The vertical singlet–triplet gap of maltol, by partitioning

Maltol, C₆H₆O₃, has the SMILES Cc1occc(=O)c1O, whose order numbers its heavy atoms. Its heavy atoms are held planar, with these (x, y, z) in Å and their images under x → −x: C1 (0, 0.49, −2.22), C2 (0, 0.03, −0.80), O3 (0, −1.33, −0.67), C4 (0, −1.89, 0.56), C5 (0, −1.18, 1.71), C6 (0, 0.26, 1.66), O7 (0, 1.05, 2.62), C8 (0, 0.82, 0.30), O9 (0, 2.17, 0.25), H on C1 (0, 1.58, −2.26), H on C1 (0.88, 0.12, −2.76), H on O9 (0, 2.43, 1.20). The other hydrogens lie on the outer bisectors, with C–H = 1.09 Å. π means odd in x. Ĥ is the Coulomb Hamiltonian of 8 of its 12 valence π electrons (58 electrons in all are frozen) in 8 orbitals: π₃² π₄² π₅² π₆² of Hartree–Fock (RHF) in 6-31G, and the 4 virtual π combinations closest to the STO-3G space. Its rounded integrals define a finite-basis problem, not the continuum one. Energies are in mEh, with totals counted from E(RHF) = −455.056 Eh. The Fock levels are π₃ −577 (44% on C1), π₄ −532 (34% on O7), π₅ −396 (40% on C5), π₆ −341 (27% on C8), π₇ 134 (30% on C6), π₈ 209, π₉ 383 (31% on C6) and π₁₀ 657 (49% on H). Percentages are uncertified weights of orbitals on atoms (all H together) and, below, of vectors in excitations i → a of the RHF determinant (only the largest are listed). The active orbitals are then relaxed to minimize the mean energy of the two states below (CASSCF), and keep their names.

Bound G = E(triplet) − E(singlet) between the lowest states of each spin in these orbitals (labels in Cs), from growing sets of perturbatively selected configurations. Bounds are rounded outwards. Widths are taken from the printed bounds; other table entries, intermediate steps and diagnostics use unrounded values.

As an exception, the bounds on G come from the printed bounds on the two energies. The Ritz bound U is rounded up.

Each set starts from the heaviest configuration in its spin's lowest state, as found by an untimed diagonalization. The kept configurations give a Ritz bound U, with residual r. Replacing Ĥ's block among the others by anything smaller gives a lower bound, as a small Schur complement. Two choices are a flat floor q, and a scaled diagonal U + κ(D − U), with D each configuration's mean energy. The best q and κ are found from that whole block, and proved by Cholesky factorizations. For small r, the scaled bound is usually about U − e₂/κ, where e₂ = Σr²/(D − U) is the second-order correction.

The singlet (1764 ¹A′ states) starts from RHF's occupations. Its largest second-order terms are 5.27 (π₃² → π₁₀²), 5.23 (π₆² → π₇²) and 4.99 (π₅² → π₈²). With a residual norm of 239.67 and q = 173, the flat bound is 87.39 − √(85.61² + 239.67²) ≈ −167.2.
kept | ms | U | ‖r‖ | q | flat bound | e₂ | κ | scaled bound | state that limits κ
1 | 1700 | 1.8 | 240 | 173 | −167.2 | 62.2 | 0.33 | −126.9 | 16% π₆ → π₇
6 | 1400 | −14.9 | 219 | 194 | −154.4 | 45.2 | 0.40 | −107.5 | 14% π₅ π₆ → π₇²
28 | 2100 | −49.7 | 140 | 220 | −116.8 | 15.8 | 0.51 | −81.3 | 11% π₄ π₅ π₆ → π₇² π₈
108 | 1600 | −64.5 | 78.8 | 285 | −86.1 | 3.31 | 0.59 | −70.7 | 8.5% π₄ π₅ π₆ → π₇² π₈
312 | 1500 | −67.86 | 32.7 | 475 | −70.05 | 0.481 | 0.64 | −68.66 | 3.9% π₃ π₄ π₅ π₆ → π₇ π₈² π₁₀
794 | 2700 | −68.336 | 12.3 | 550 | −68.604 | 0.0565 | 0.72 | −68.419 | 9.0% π₃ π₄ π₅ → π₇ π₈ π₁₀
With 312 kept, the scaled bound is 0.26 under the uncertified −68.396, and the flat one 1.7. Plain U − e₂ is no bound: with 1 kept it gives −60.4, above that −68.396.

The triplet (2352 ³A′ states) starts from π₆ → π₇. Left outside is a state that is 52% π₅ → π₇, too low for a useful κ. With a residual norm of 217.86 and q = 102, the flat bound is 137.71 − √(35.71² + 217.86²) ≈ −83.1.
kept | ms | U | ‖r‖ | q | flat bound | e₂ | κ | scaled bound | state that limits κ
1 | 2300 | 173.5 | 218 | 102 | −83.1 | – | – | – | 52% π₅ → π₇
8 | 4200 | 136.9 | 221 | 305 | −18.5 | 58.5 | 0.34 | 17.6 | 22% π₄ → π₈
33 | 3400 | 102.3 | 166 | 404 | 22.2 | 23.7 | 0.46 | 52.1 | 18% π₄ π₅ → π₇ π₈
133 | 3900 | 81.6 | 103 | 453 | 50.5 | 7.21 | 0.58 | 68.4 | 4.2% π₃ π₅ → π₈ π₁₀
400 | 3700 | 74.8 | 50.5 | 717 | 70.3 | 1.29 | 0.63 | 72.5 | 6.5% π₃ π₄ π₅ → π₇ π₈ π₁₀
1058 | 6600 | 73.45 | 17.7 | 1023 | 73.09 | 0.129 | 0.71 | 73.25 | 15% π₃ π₄ π₅ π₆ → π₇ π₈² π₁₀
With 400 kept, the scaled bound is 0.80 under the uncertified 73.302, and the flat one 3.0. Plain U − e₂ is no bound: with 8 kept it gives 78.4, above that 73.302. Ignoring the signs outside the kept 400, as Gershgorin's discs do, would cut κ from 0.63 to −0.52.

Row by row, with the better lower bound, G lies in [−84.9, 300.4], [32.5, 244.4], [101.8, 183.6], [132.9, 152.3], [140.36, 143.46] and [141.586, 141.869]. The last is [3.8527, 3.8605] eV, with a width of 0.20% of the uncertified |G| = 141.7 mEh. In this space the singlet is lower, as row 2 is the first to show.